N-representability conditions along a potential curve: starting from one C=C bond and one C–N σ bond of the molecule C=CN(C)CN with its C1–C2–N3–C4 dihedral at 0°

We compare three geometries.
A. The molecule C₄H₁₀N₂ (SMILES C=CN(C)CN, with its heavy atoms numbered from the left), turned about its C2–N3 bond so that the dihedral C1–C2–N3–C4 is 0° (from 6°). Bond lengths in Å: C1–C2 1.33; C2–N3 1.38.
B. The molecule C₄H₁₀N₂, turned about its C2–N3 bond so that the dihedral C1–C2–N3–C4 is 120° (from 6°). Bond lengths in Å: C1–C2 1.33; C2–N3 1.38.
C. The molecule C₄H₁₀N₂, turned about its C2–N3 bond so that the dihedral C1–C2–N3–C4 is 180° (from 6°). Bond lengths in Å: C1–C2 1.33; C2–N3 1.38.

We keep 6 electrons in 6 localized RHF/6-31G orbitals, and freeze the other 42. Filled in the mean field: 1 = σ(C2–N3), 2 = σ(C1–C2), 3 = π(C1–C2). Empty: 4 = π*(C1–C2), 5 = σ*(C2–N3), 6 = σ*(C1–C2).

H = Σ h_pq E_pq + ½ Σ (pq|rs)(E_pq E_rs − δ_qr E_ps), where E_pq = a_p†a_q + b_p†b_q, and a and b annihilate up and down electrons. Our bounds are for this finite model, defined by these rounded integrals, with h_pq = h_qp, (pq|rs) = (qp|rs) = (rs|pq) and all others zero. Repulsion integrals under 15 were replaced by their mean field. All energies are in millihartree. H leaves out the nuclear repulsion and the frozen electrons' energy, which change with the geometry, so only the gaps can be compared between geometries. Each integral is given at A/B/C.
h11 = −3205/−3214/−3204, h22 = −3411/−3414/−3411, h33 = −2483/−2523/−2484, h44 = −2299/−2316/−2303, h55 = −2114/−2109/−2114, h66 = −2087/−2098/−2089, h12 = −108/−106/−107, h13 = −4/−4/−4, h15 = −267/−274/−267, h16 = 44/44/44, h25 = −56/−54/−56, h26 = 176/176/176, h34 = 217/212/218, h45 = −13/−7/−3, h46 = −3/−4/−6, h56 = 55/54/54
(11|11) = 775/774/775, (11|22) = 406/404/405, (11|33) = 350/364/349, (11|44) = 420/398/419, (11|55) = 704/704/704, (11|66) = 413/417/413, (22|22) = 759/760/759, (22|33) = 512/513/512, (22|44) = 508/520/509, (22|55) = 448/444/448, (22|66) = 682/681/682, (33|33) = 451/450/452, (33|44) = 450/464/451, (33|55) = 370/383/370, (33|66) = 496/495/496, (44|44) = 485/501/486, (44|55) = 444/421/443, (44|66) = 514/525/514, (55|55) = 696/698/697, (55|66) = 454/456/454, (66|66) = 667/663/667
(14|14) = 17/18/17, (15|15) = 170/170/170, (16|16) = 15/15/15, (23|23) = 64/64/64, (24|24) = 24/25/25, (25|25) = 23/22/23, (26|26) = 145/145/145, (34|34) = 130/139/130, (35|35) = 0/15/0, (36|36) = 27/27/27, (45|45) = 27/24/27, (46|46) = 39/41/40, (56|56) = 26/26/26
(11|15) = −54/−52/−54, (11|25) = 37/35/36, (11|26) = −88/−88/−88, (11|34) = −108/−114/−109, (22|15) = 96/95/96, (22|16) = −22/−22/−22, (22|25) = −17/−16/−16, (33|15) = 65/68/65, (44|15) = 66/77/67, (44|26) = −20/0/−20, (44|34) = −24/0/−24, (55|15) = −27/−28/−27, (55|25) = 26/26/26, (55|26) = −100/−100/−100, (55|34) = −113/−117/−113, (66|15) = 98/97/98, (66|25) = −15/0/−15
(13|14) = 0/−15/0, (13|45) = −16/−17/−16, (14|23) = 0/−15/0, (14|35) = 0/−15/0, (14|45) = 17/19/17, (15|26) = −35/−35/−35, (15|34) = −32/−34/−32, (16|56) = 18/18/18, (23|45) = −16/−16/−16, (23|46) = 45/47/46, (24|36) = 25/26/25, (25|56) = −19/−19/−19, (26|34) = 104/108/105, (35|45) = −17/−18/−17

We want one set of conditions that bounds the energy E of the lowest singlet well at all three geometries. Which are needed where? The variational 2-RDM (two-electron reduced density matrix) lower bound, or bootstrap, is a semidefinite program. Its unknowns are the one- and two-body moments (expectation values), and it minimizes ⟨H⟩ under conditions that the true state meets. The moments that it finds, the minimizer, need not be those of any state. They can be taken real, and averaged over spin rotations. We start with the sum rules ⟨N⟩ = 6, ⟨E_pq N⟩ = 6⟨E_pq⟩ and ⟨S²⟩ = 0, and with ⟨O†O⟩ ≥ 0 for every O that removes two electrons (the P condition), adds two (Q) or moves one (G). At each step we try further conditions, going on to larger ones, up to a limit, if none gains much. We shortlist them by their results, and from that list keep the cheapest that lowers the largest gap at least nine tenths as much as the best.

For orbital 1, say, α1 = a1†a1, β1 = b1†b1, α1′ = 1 − α1, n1 = E11, m1 = 2 − n1, S1 is its spin, and z1, s1 and d1 project on zero, single and double occupation. Numbers are computed in floating point unless they are called proved. Proved bounds are rounded outwards. Unproved energies and gains can be off by 1 in their last digit, as we round them so that they add up. Working uses the printed numbers, an expectation value given without working uses the unrounded moments, and a 0 may be a small number rounded.

The upper bounds come from trial states. Their main configurations are given as the number of electrons in each orbital, with their weights rounded down.
At A, the lowest singlet eigenvector is at −11329.733, with 222000 95.8%, 220200 2.4%, 211101 0.73%, 022020 0.50%, 202002 0.25%, 121110 0.06%.
At B, the lowest singlet eigenvector is at −11388.200, with 222000 95.1%, 220200 3.0%, 211101 0.77%, 022020 0.50%, 202002 0.25%, 121110 0.10%.
At C, the lowest singlet eigenvector is at −11337.103, with 222000 95.8%, 220200 2.4%, 211101 0.75%, 022020 0.50%, 202002 0.25%, 121110 0.06%.

Step 1. P, Q and G leave gaps of 2.664, 4.187 and 2.674.

We look at A. We show a few of the moments, rounded, in units of 10⁻⁴. We mostly pick ones that differ a lot from the trial state's, or that a test below depends on.
moment | meaning | trial state | minimizer
z2 | σ(C1–C2) empty | 30 | 40
m1m2 | holes in σ(C2–N3) times holes in σ(C1–C2) | 6 | 62
m1n4 | holes in σ(C2–N3) times electrons in π*(C1–C2) | 17 | 86
m2n5 | holes in σ(C1–C2) times electrons in σ*(C2–N3) | 9 | 68
S2·S3 | spin correlation of σ(C1–C2) and π(C1–C2) | −33 | −36
E43² | a pair from π(C1–C2) to π*(C1–C2) | −3094 | −3209
E42E63 | electrons from σ(C1–C2) to π*(C1–C2) and from π(C1–C2) to σ*(C1–C2) | 120 | 29
Against the trial state, the minimizer changes the terms of H that move no electrons by +3.99. Among the others, it saves most on moving a pair from π(C1–C2) to π*(C1–C2) (−1.50), then two electrons from σ(C1–C2) and π(C1–C2) to π*(C1–C2) and σ*(C1–C2) (−1.33), then a pair from σ(C1–C2) to σ*(C1–C2) (−1.06).
With K = n4 + n5 + n6 electrons excited, ⟨K(K − 1)⟩/⟨K⟩ would be 1 for double excitations alone. It is 1.04 in the trial state and 1.36 in the minimizer, whose excitations come in larger bunches.

To find the numbered tests, we scan thousands of simple inequalities at the minimizer, and pick a few that it breaks, favouring short ones with a large estimated gain.

(1) The spin of σ(C1–C2) can't pair fully with π(C1–C2) and σ*(C1–C2) at once. They have spin j ≤ 1, and its product with a spin ½ is at least −(j + 1)/2. So S2·(S3 + S6) ≥ −s2.
⟨s2 + S2·S3 + S2·S6⟩ = 69 + (−36) + (−43) = −10, which is impossible. The trial state gives 1.9. Mixing in 10/11.9 ≈ 84% of the trial state would repair it, so alone it can close at most that much of the gap.

We look at B.
moment | meaning | trial state | minimizer
z1 | σ(C2–N3) empty | 54 | 66
m1m2 | holes in σ(C2–N3) times holes in σ(C1–C2) | 6 | 77
m2n5 | holes in σ(C1–C2) times electrons in σ*(C2–N3) | 9 | 79
S1·S3 | spin correlation of σ(C2–N3) and π(C1–C2) | −8 | −16
E42E63 | electrons from σ(C1–C2) to π*(C1–C2) and from π(C1–C2) to σ*(C1–C2) | 80 | −68
Against the trial state, the minimizer changes the terms of H that move no electrons by +5.36. Among the others, it saves most on moving two electrons from σ(C1–C2) and π(C1–C2) to π*(C1–C2) and σ*(C1–C2) (−2.11), then a pair from π(C1–C2) to π*(C1–C2) (−1.67), then a pair from σ(C2–N3) to σ*(C2–N3) (−1.34).
⟨K(K − 1)⟩/⟨K⟩ is 1.29, against 1.04 in the trial state.

(2) An odd number of electrons in π(C1–C2) leaves a net spin. With Y = m3 − 1 and T = 2 S1 + S3, Y + 2Tz is odd, so its square is at least 1, and averaging over rotations gives 3Y² + 4T² ≥ 3.
⟨Y²⟩ = ⟨1 − m3 + 2 z3⟩ = 10000 − 774 + 2(340) = 9906
⟨T²⟩ = ⟨3 s1 + ¾ s3 + 4 S1·S3⟩ = 3(8) + ¾(94) + 4(−16) = 30.5
⟨3Y² + 4T² − 3⟩ = 3(9906) + 4(30.5) − 30000 = −160, which is impossible. The trial state gives 58. So alone it can close at most 160/218 ≈ 73% of the gap.

(3) W = S1·S3 − S1·S6 vanishes unless σ(C2–N3) has an unpaired electron. If only orbital 3 has one too, W ≥ −¾, and if only 6 has, W ≥ −¼. If both have, W is 0 in the quartet and ±½√3 in the doublets. So, rounding down, W ≥ −⅞ s1.
⟨⅞ s1 + S1·S3 − S1·S6⟩ = ⅞(8) + (−16) − 5 = −14, which is impossible. The trial state gives 5.5.

We look at C.
moment | meaning | trial state | minimizer
d6 | σ*(C1–C2) doubly occupied | 30 | 37
m1n4 | holes in σ(C2–N3) times electrons in π*(C1–C2) | 17 | 87
m2n5 | holes in σ(C1–C2) times electrons in σ*(C2–N3) | 9 | 70
S3·S6 | spin correlation of π(C1–C2) and σ*(C1–C2) | 19 | 28
E42E63 | electrons from σ(C1–C2) to π*(C1–C2) and from π(C1–C2) to σ*(C1–C2) | 126 | 31
Against the trial state, the minimizer changes the terms of H that move no electrons by +4.01. Among the others, it saves most on moving two electrons from σ(C1–C2) and π(C1–C2) to π*(C1–C2) and σ*(C1–C2) (−1.49), then a pair from π(C1–C2) to π*(C1–C2) (−1.44), then a pair from σ(C1–C2) to σ*(C1–C2) (−1.00).
⟨K(K − 1)⟩/⟨K⟩ is 1.37, against 1.04 in the trial state.

(4) The spin of π(C1–C2) can couple to σ*(C1–C2) only while that holds one electron, and S3·S6 is −¾ in a singlet and ¼ in a triplet. So S3·S6 ≤ ¼ s6.
⟨¼ s6 − S3·S6⟩ = ¼(75) − 28 = −9.25, which is impossible. The trial state gives 1.5.

Erdahl's T1 condition is ⟨O†O + OO†⟩ ≥ 0 for any sum O of products of three annihilators. The three-body terms cancel. T2 is like T1, but for products of a creator followed by two annihilators. T2′ extends T2 by letting each of its two squares add its own single annihilators, on any of the same orbitals, to O. Braces limit O to some orbitals. Three sets in braces give the orbitals for each of O's three factors. Doublet or quartet limits O to that spin. We can ask that a few orbitals have a positive reduced density matrix, with only the electron numbers and spins that the other orbitals can complete. Its higher moments are new unknowns, shared with any other condition on those orbitals.
A condition's cost is its number of Lagrange multipliers: one for an equation or inequality, and r(r + 1)/2 for each spin block with r rows, which makes 2034 for P, Q and G. Its gain is the rise in the bound when we add it and solve again.
To search for good orbitals for a type of condition, we estimate the gains of many choices at one geometry, solve with up to three of the most promising, and list the best at that geometry. Other candidates may just take the orbitals of a numbered test. In all we solve with 23 conditions, and list 13.
condition | cost | gain at A | gain at B | gain at C | largest gap
(1) alone | 1 | 0.074 | 0.250 | 0.072 | 3.937
(2) alone | 1 | 0.005 | 0.143 | 0.005 | 4.044
(4) alone | 1 | 0.044 | 0.068 | 0.039 | 4.119
(2) for every choice of orbitals | 30 | 0.005 | 0.170 | 0.005 | 4.017
(4) for every choice of orbitals | 30 | 0.077 | 0.375 | 0.074 | 3.812
quartet T2 on {1,5}†{3,4}{1,4,5} | 55 | 0.505 | 1.277 | 0.516 | 2.910
T2′ on {1}†{1}{3,6} | 58 | 0.005 | 0.160 | 0.005 | 4.027
(1) for every choice of orbitals | 60 | 0.122 | 0.542 | 0.116 | 3.645
T2′ on {1,3} | 81 | 0.005 | 0.143 | 0.005 | 4.044
density matrix of {1,3,6} | 105 | 0.054 | 0.271 | 0.049 | 3.916
(3) for every choice of orbitals | 120 | 0.038 | 0.306 | 0.035 | 3.881
T1 on {5}{1,2,3}{1,2,3,4} | 141 | 0.693 | 0.983 | 0.704 | 3.204
quartet T2 on {1,3,5}†{1,4,5}{3,4,5} | 171 | 0.652 | 1.513 | 0.655 | 2.674
We keep quartet T2 on {1,3,5}†{1,4,5}{3,4,5}, and the gaps become 2.012, 2.674 and 2.019.

Step 2. The largest gap is at B.
moment | meaning | trial state | minimizer
d4 | π*(C1–C2) doubly occupied | 313 | 344
m1m2 | holes in σ(C2–N3) times holes in σ(C1–C2) | 6 | 76
m1n5 | holes in σ(C2–N3) times electrons in σ*(C2–N3) | 228 | 251
m1n6 | holes in σ(C2–N3) times electrons in σ*(C1–C2) | 7 | 69
E42E63 | electrons from σ(C1–C2) to π*(C1–C2) and from π(C1–C2) to σ*(C1–C2) | 80 | 0
⟨K(K − 1)⟩/⟨K⟩ is 1.28, against 1.04 in the trial state.

(5) The spin of σ(C1–C2) can couple to π*(C1–C2) only while that holds one electron. So S2·S4 ≤ ¼ s4.
⟨¼ s4 − S2·S4⟩ = ¼(67) − 31 = −14.25, which is impossible. The trial state gives 2.8.

(6) This tests the amplitude for moving a pair from σ(C2–N3) to σ(C1–C2) with the T1 operators u = a1b1a5, v = a2b2a5 and w = a3b3a5, writing (u,v) for ⟨u†v + vu†⟩.
(u,u) = ⟨α1β1α5 + α1′β1′α5′⟩ = ⟨½ n5 + z1 − ½ m1n5⟩ = ½(135) + 59 − ½(251) = 1
(v,v) = ⟨α2β2α5 + α2′β2′α5′⟩ = ⟨½ n5 + z2 − ½ m2n5⟩ = ½(135) + 39 − ½(71) = 71
(w,w) = ⟨α3β3α5 + α3′β3′α5′⟩ = ⟨½ n5 + z3 − ½ m3n5⟩ = ½(135) + 338 − ½(50) = 380.5
(u,v) = ⟨a2†b2†b1a1⟩ = ⟨½ E21²⟩ = ½(51) = 25.5
(u,w) = ⟨a3†b3†b1a1⟩ = ⟨½ E31²⟩ = ½(68) = 34
(v,w) = ⟨a3†b3†b2a2⟩ = ⟨½ E32²⟩ = ½(36) = 18
For O = 11u − 3v − w, (O,O) = 121(1) + 9(71) + 380.5 − 66(25.5) − 22(34) + 6(18) = −1182.5, which is impossible. The trial state gives 587. So alone it can close at most 1182.5/1769.5 ≈ 67% of the gap.

We solve with 19 conditions, and list 10.
condition | cost | gain at A | gain at B | gain at C | largest gap
(6) alone | 1 | 0.155 | 0.331 | 0.157 | 2.343
(6) with any coefficients | 6 | 0.249 | 0.456 | 0.257 | 2.218
density matrix of {2,4} | 15 | 0.050 | 0.126 | 0.052 | 2.548
(5) for every choice of orbitals | 30 | 0.057 | 0.160 | 0.059 | 2.514
T2′ on {4,6}†{2}{4,6} | 115 | 0.070 | 0.145 | 0.069 | 2.529
doublet T2 on {1,2,5,6}†{3,4}{3,4} | 136 | 0.085 | 0.178 | 0.087 | 2.496
doublet T2 on {3,4}†{2,6}{3,4} | 136 | 0.106 | 0.113 | 0.104 | 2.561
quartet T2 on {2,4,6}†{2,4,6}{3,4,6} | 171 | 0.315 | 0.327 | 0.310 | 2.347
doublet T2 on {2,4,6}†{4}{2,3,6} | 171 | 0.079 | 0.217 | 0.088 | 2.457
T1 on {4,6}{1,2,3}{1,2,3} | 192 | 0.430 | 0.714 | 0.433 | 1.960
We keep T1 on {4,6}{1,2,3}{1,2,3}, and the gaps become 1.582, 1.960 and 1.586.

Step 3. The largest gap is at B.
moment | meaning | trial state | minimizer
z2 | σ(C1–C2) empty | 30 | 41
m1m2 | holes in σ(C2–N3) times holes in σ(C1–C2) | 6 | 60
m2n5 | holes in σ(C1–C2) times electrons in σ*(C2–N3) | 9 | 74
m3n5 | holes in π(C1–C2) times electrons in σ*(C2–N3) | 21 | 43
E62E43 | electrons from σ(C1–C2) to σ*(C1–C2) and from π(C1–C2) to π*(C1–C2) | −1561 | −1621
⟨K(K − 1)⟩/⟨K⟩ is 1.22, against 1.04 in the trial state.

(7) An odd number of electrons in σ(C2–N3), π(C1–C2) and σ*(C2–N3) leaves a net spin. With Y = m1 + m3 − n5 − 1 and T = S1 + S3 − S5, Y + 2Tz is odd, so 3Y² + 4T² ≥ 3.
⟨Y²⟩ = ⟨1 − m1 − m3 + 3 n5 + 2 z1 + 2 z3 + 2 d5 + 2 m1m3 − 2 m1n5 − 2 m3n5⟩ = 10000 − 133 − 730 + 3(130) + 2(57) + 2(324) + 2(59) + 2(26) − 2(244) − 2(43) = 9885
⟨T²⟩ = ⟨¾ s1 + ¾ s3 + ¾ s5 + 2 S1·S3 − 2 S1·S5 − 2 S3·S5⟩ = ¾(18) + ¾(83) + ¾(13) + 2(−13) − 2(−2) − 2(4) = 55.5
⟨3Y² + 4T² − 3⟩ = 3(9885) + 4(55.5) − 30000 = −123, which is impossible. The trial state gives 69. So alone it can close at most 123/192 ≈ 64% of the gap.

(8) W = 3 S2·S6 − 5 S2·S4 vanishes unless σ(C1–C2) has an unpaired electron. If only orbital 6 has one too, W ≥ −9/4, and if only 4 has, W ≥ −5/4. If both have, W is −½ in the quartet and −3 or 4 in the doublets. So W ≥ −3 s2.
⟨3 s2 + 3 S2·S6 − 5 S2·S4⟩ = 3(80) + 3(−47) − 5(25) = −26, which is impossible. The trial state gives 16.1.

We solve with 36 conditions, and list 12. From a long list like this one we also drop some at random, but never the best of all at that geometry.
condition | cost | gain at A | gain at B | gain at C | largest gap
(7) alone | 1 | 0.000 | 0.100 | 0.000 | 1.860
(7) for every choice of orbitals | 60 | 0.097 | 0.100 | 0.094 | 1.860
quartet T2 on {1,4,5,6}†{1,5}{4,5} | 78 | 0.155 | 0.178 | 0.146 | 1.782
density matrix of {2,4,6} | 105 | 0.167 | 0.182 | 0.158 | 1.778
(8) for every choice of orbitals | 120 | 0.084 | 0.055 | 0.073 | 1.905
T1 on {1,6}{2,3}{4,5} | 172 | 0.283 | 0.216 | 0.270 | 1.744
T2′ on {1,4,5}†{5}{1,4} | 192 | 0.116 | 0.115 | 0.112 | 1.845
T1 on {2,3,4,6} | 220 | 0.345 | 0.389 | 0.336 | 1.571
density matrices of {1,2,5}, {1,4,5}, {2,3,6} and {2,4,6} | 420 | 0.520 | 0.453 | 0.520 | 1.507
T1 on {1,2,4,5,6} | 875 | 0.506 | 0.679 | 0.498 | 1.281
quartet T2 on {2,4,5,6}†{2,5,6}{1,3,4,5,6} | 1176 | 0.531 | 0.604 | 0.530 | 1.356
T2′ on {1,2,4}†{5,6}{1,2,4} | 1252 | 0.273 | 0.279 | 0.271 | 1.681
We keep T1 on {1,2,4,5,6}, and the gaps become 1.076, 1.281 and 1.088.

Step 4. The largest gap is at B. The unit is now 10⁻⁵.
moment | meaning | trial state | minimizer
z3 | π(C1–C2) empty | 3134 | 3268
m1m2 | holes in σ(C2–N3) times holes in σ(C1–C2) | 64 | 264
m2n5 | holes in σ(C1–C2) times electrons in σ*(C2–N3) | 89 | 311
m2n6 | holes in σ(C1–C2) times electrons in σ*(C1–C2) | 1942 | 2087
E62E43 | electrons from σ(C1–C2) to σ*(C1–C2) and from π(C1–C2) to π*(C1–C2) | −15610 | −16059

(9) This tests the amplitude for moving two electrons from π(C1–C2) and π*(C1–C2) to σ(C1–C2) and σ*(C1–C2) with the T1 operators u = a2a6b6, v = b1a5a6 and w = b3a4a6.
(u,u) = ⟨α2α6β6 + α2′α6′β6′⟩ = ⟨½ m2 + d6 − ½ m2n6⟩ = 28
(v,v) = ⟨β1α5α6 + β1′α5′α6′⟩ = ⟨½ m1 − ¼ m1n5 − ¼ m1n6 + ¼ n5n6 − ⅓ S1·S5 − ⅓ S1·S6 + ⅓ S5·S6⟩ = 64
(w,w) = ⟨β3α4α6 + β3′α4′α6′⟩ = ⟨½ m3 − ¼ m3n4 − ¼ m3n6 + ¼ n4n6 − ⅓ S3·S4 − ⅓ S3·S6 + ⅓ S4·S6⟩ = 159
(u,v) = ⟨a2†b6†b1a5⟩ = ⟨⅙ E21E65 + ⅓ E61E25⟩ = 17
(u,w) = ⟨a2†b6†b3a4⟩ = ⟨⅙ E23E64 + ⅓ E63E24⟩ = −67
(v,w) = ⟨a5†b1†b3a4⟩ = ⟨⅓ E13E54 + ⅙ E53E14⟩ = 50
For O = 2u − v + w, (O,O) = 4(28) + 64 + 159 − 4(17) + 4(−67) − 2(50) = −101, which is impossible. The trial state gives 37. So alone it can close at most 101/138 ≈ 73% of the gap.

(10) The spin of σ*(C1–C2) can couple to π(C1–C2) only while that holds one electron. So S3·S6 ≤ ¼ s3.
⟨¼ s3 − S3·S6⟩ = ¼(831) − 217 = −9.25, which is impossible. The trial state gives 27.7. So alone it can close at most 9.25/36.95 ≈ 25% of the gap.

We solve with 24 conditions, and list 12.
condition | cost | gain at A | gain at B | gain at C | largest gap
(10) alone | 1 | 0.000 | 0.005 | 0.000 | 1.276
(9) alone | 1 | 0.000 | 0.025 | 0.001 | 1.256
(10) for every choice of orbitals | 30 | 0.000 | 0.005 | 0.000 | 1.276
density matrices of {1,3,6}, {2,3,6} and {2,4,5} | 315 | 0.031 | 0.085 | 0.033 | 1.196
density matrices of {1,2,5}, {2,3,4}, {2,3,6} and {2,4,6} | 420 | 0.083 | 0.018 | 0.086 | 1.263
T2′ on {2,4,5} | 606 | 0.000 | 0.030 | 0.000 | 1.251
density matrix of {2,3,4,6} | 860 | 0.225 | 0.303 | 0.219 | 0.978
T2′ on {2,4,6}†{3,4}{2,3,6} | 981 | 0.098 | 0.161 | 0.095 | 1.120
doublet T2 on {2,3,5,6}†{3,4}{2,3,6} | 990 | 0.131 | 0.161 | 0.129 | 1.120
T2′ on {3,4,5}†{2,6}{3,4,6} | 1066 | 0.133 | 0.068 | 0.127 | 1.213
all of T1 | 2695 | 0.484 | 0.652 | 0.484 | 0.629
T2′ on {2,3,4,6} | 2928 | 0.187 | 0.238 | 0.182 | 1.043
We keep all of T1, and the gaps become 0.592, 0.629 and 0.604.

Step 5. The largest gap is at B. The unit is now 10⁻⁴.
moment | meaning | trial state | minimizer
m1m2 | holes in σ(C2–N3) times holes in σ(C1–C2) | 6 | 17
m2n5 | holes in σ(C1–C2) times electrons in σ*(C2–N3) | 9 | 21
S2·S6 | spin correlation of σ(C1–C2) and σ*(C1–C2) | −45 | −48
E51E43 | electrons from σ(C2–N3) to σ*(C2–N3) and from π(C1–C2) to π*(C1–C2) | 372 | 410
E62E43 | electrons from σ(C1–C2) to σ*(C1–C2) and from π(C1–C2) to π*(C1–C2) | −1561 | −1613

We solve with 10 conditions, and list 5.
condition | cost | gain at A | gain at B | gain at C | largest gap
density matrices of {1,2,3,6} and {2,4,5,6} | 1720 | 0.027 | 0.109 | 0.028 | 0.576
doublet T2 on {1,2,4,5}†{1,5}{1,2,4,5,6} | 2080 | 0.004 | 0.000 | 0.004 | 0.629
quartet T2 on {1,2,3,5,6}†{1,2,3,5,6}{2,3,4,5,6} | 2850 | 0.050 | 0.124 | 0.052 | 0.552
T2′ on {1,2,3,6} | 2928 | 0.000 | 0.036 | 0.001 | 0.603
T2 on {1,2,3,6}†{1,2,3,6}{3,4,5,6} | 7706 | 0.139 | 0.178 | 0.145 | 0.459
We keep T2 on {1,2,3,6}†{1,2,3,6}{3,4,5,6}, and the gaps become 0.453, 0.451 and 0.459.

The non-parallelity error, the largest gap less the smallest, has gone from 1.523 to 0.008. For comparison, P, Q and G would leave 0.604, 0.665 and 0.614 with all of T1 at a cost of 2695, or 0.074, 0.072 and 0.075 with all of T2′ at a cost of 30201.

For the conditions that we kept, the Lagrange multipliers write H as a constant plus terms with nonnegative expectation values (a sum-of-squares certificate, too long to print). Rounding them and the trial states, checking in exact arithmetic and rounding the result outwards proves −11330.186 ≤ E(A) ≤ −11329.732, −11388.652 ≤ E(B) ≤ −11388.200 and −11337.563 ≤ E(C) ≤ −11337.103.
Evaluating the certificate in the trial state shows where the remaining gap at C is, rounded so as to add up: 0.033 in P, 0.038 in Q, 0.221 in G, 0.077 in all of T1 and 0.090 in T2 on {1,2,3,6}†{1,2,3,6}{3,4,5,6}. The other conditions have under 0.001 each.